The Hartree–Fock weight in HBN⁻, from energy moments

HBN⁻ is linear, in the order H–B–N along z. It has B–H = 1.20 Å and B–N = 1.26 Å. Ĥ is the Coulomb Hamiltonian of 10 electrons (4 more are frozen) in 9 orbitals: 3σ² 4σ² 5σ² 1π⁴ of Hartree–Fock (RHF) in aug-cc-pVDZ, and the 4 virtual combinations closest to the STO-3G space. Its rounded integrals define a finite-basis problem, not the continuum one. Energies are in mEh, with totals counted from E(RHF) = −79.688 Eh. The Fock levels are 3σ −774 (66% on N), 4σ −381 (51% on H), 5σ −215 (89% on N), 1π −117 (62% on N), 2π 608 (62% on B), 6σ 738 (56% on B) and 7σ 1434 (58% on B). Percentages are uncertified weights of orbitals on atoms and, below, of vectors in excitations i → a of the RHF determinant (only the largest are listed).

ψ is the lowest of 1436 ¹A₁ states (in C₂v), with energy E₀. Bound w = |⟨Φ|ψ⟩|², for the RHF determinant Φ, from its Lanczos coefficients a_k (diagonal) and b_k, which encode its energy moments, and a sharp floor under the second level. Bounds are rounded outwards. Widths are taken from the printed bounds; other table entries, intermediate steps and diagnostics use unrounded values.

As exceptions, (V/D)², the share of the variance and the share of the slack come from the printed numbers.

The second ¹A₁ level (95% 1π → 2π), rounded down, is β = 263. A verified Cholesky factorization of Ĥ − β plus a rank-one term proves that only ψ lies below it (this step needs the whole matrix, and is not timed below). So w is Φ's whole weight below 263. These are the heaviest excitations in ψ, each with the norm V and mean energy D of its part of ĤΦ, and the first-order weight (V/D)² (all uncertified):
excitation | coupling V | energy D | (V/D)² | weight in ψ
1π² → 2π² | 258 | 1209 | 0.046 | 0.038
4σ² → 6σ² | 109 | 1493 | 0.0053 | 0.0053
5σ 1π → 2π 6σ | 107 | 1449 | 0.0055 | 0.0040
3σ 1π → 2π 7σ | 168 | 2509 | 0.0045 | 0.0034
5σ 1π → 2π 7σ | 146 | 2035 | 0.0051 | 0.0030

Their V² make up 71% of the variance, b₁² = 444.19². With a₁ = 0, Cantelli's inequality gives w ≥ 263²/(263² + 444.19²) ≈ 0.259. Next, a₂ = 2058.49, so the Ritz values are 1029.245 ∓ √(1029.245² + 444.19²) = −91.76 and 2150.25. As E₀ is below the first, averaging (Ĥ − 2150.25)² in Φ gives w ≤ (444.19² + 2150.25²)/2242.01² ≈ 0.960 (Gauss). For the other side, the pivots of the Lanczos matrix minus β start from d₁ = −263, with d₂ = 2058.49 − 263 + 444.19²/263 = 2545.7. Closing the chain with a* = β + b₂²/d₂ = 263 + 974.75²/2545.7 = 636.2 makes β an eigenvalue, with the levels −182.6, 263 and 2614.3 (Gauss–Radau) and the lowest eigenvector (1, −0.4110, 0.4893). No spectrum with these moments has less weight below β (Chebyshev–Markov–Stieltjes), so w ≥ 1/(1 + 0.4110² + 0.4893²) ≈ 0.710.

Repeating this for 10 steps (22 ms to find a_k and b_k), the lowest levels also enclose E₀ (Lehmann, Ritz). The last column uses the uncertified w = 0.92809:
k | a_k | b_k | d_k | a* | E₀ ≥ | E₀ ≤ | w ≥ | w ≤ | width/(1 − w)
1 | 0 | 444 | −263 | −487 | −750.2 | 0 | 0.259 | 1 | 10
2 | 2058 | 975 | 2546 | 636 | −182.6 | −91.7 | 0.710 | 0.960 | 3.5
3 | 3032 | 1466 | 2396 | 1160 | −127.5 | −105.9 | 0.859 | 0.942 | 1.2
4 | 3736 | 1787 | 2576 | 1502 | −116.1 | −109.5 | 0.904 | 0.934 | 0.42
5 | 4405 | 2069 | 2903 | 1738 | −112.9 | −110.6 | 0.919 | 0.931 | 0.17
6 | 4771 | 2521 | 3034 | 2358 | −111.91 | −111.04 | 0.9242 | 0.9296 | 0.075
7 | 5956 | 3300 | 3598 | 3289 | −111.61 | −111.18 | 0.9260 | 0.9290 | 0.042
8 | 6949 | 2980 | 3660 | 2689 | −111.46 | −111.26 | 0.9270 | 0.9285 | 0.021
9 | 5730 | 2356 | 3042 | 2087 | −111.383 | −111.307 | 0.92761 | 0.92825 | 0.0089
10 | 5293 | 2358 | 3206 | 1997 | −111.351 | −111.322 | 0.92788 | 0.92815 | 0.0038

At k = 3, 83% of the slack is in the lower bound, whose spectrum puts 0.099 at 263. The true second level has no weight, and the heaviest excited levels have 0.0083 at 534 (44% 1π² → 2π²), 0.010 at 950 (27% 1π² → 2π²) and 0.0053 at 1124 (45% 1π² → 6σ²), uncertified. Lowering β to 76 or −36 would leave w ≥ 0.702 or 0.287. Knowing E₀ = −111.33 would give Eckart's w ≥ 263/374.33 ≈ 0.702, and Gordon's w ≤ 1/(1 + (111.33/444.19)²) ≈ 0.941, and then [0.893, 0.932] at k = 2, [0.9193, 0.9294] at k = 3 and [0.9254, 0.9286] at k = 4.

Varying B–N, with new orbitals each time:
B–N | b₁ | a₂ | b₂ | β | w ≥ (Cantelli) | w at k = 2 | w later | heaviest excitation
1.10 Å | 433 | 2281 | 1058 | 372 | 0.424 | [0.803, 0.968] | [0.9426, 0.9448] at k = 6 | 3.0% 1π² → 2π²
1.26 Å | 444 | 2058 | 975 | 263 | 0.259 | [0.710, 0.960] | [0.9260, 0.9290] at k = 7 | 3.8% 1π² → 2π²
1.50 Å | 454 | 1768 | 902 | 137 | 0.083 | [0.512, 0.945] | [0.8952, 0.8983] at k = 9 | 5.0% 1π² → 2π²
1.70 Å | 453 | 1583 | 888 | 57 | 0.015 | [0.315, 0.934] | [0.8584, 0.8619] at k = 11 | 5.6% 1π² → 2π²
2.00 Å | 388 | 1313 | 850 | −28 | none | [0.070, 0.931] | [0.7027, 0.7061] at k = 15 | 8.0% 5σ 1π → 2π 6σ

So w falls at each step from 1.10 Å to 2.00 Å.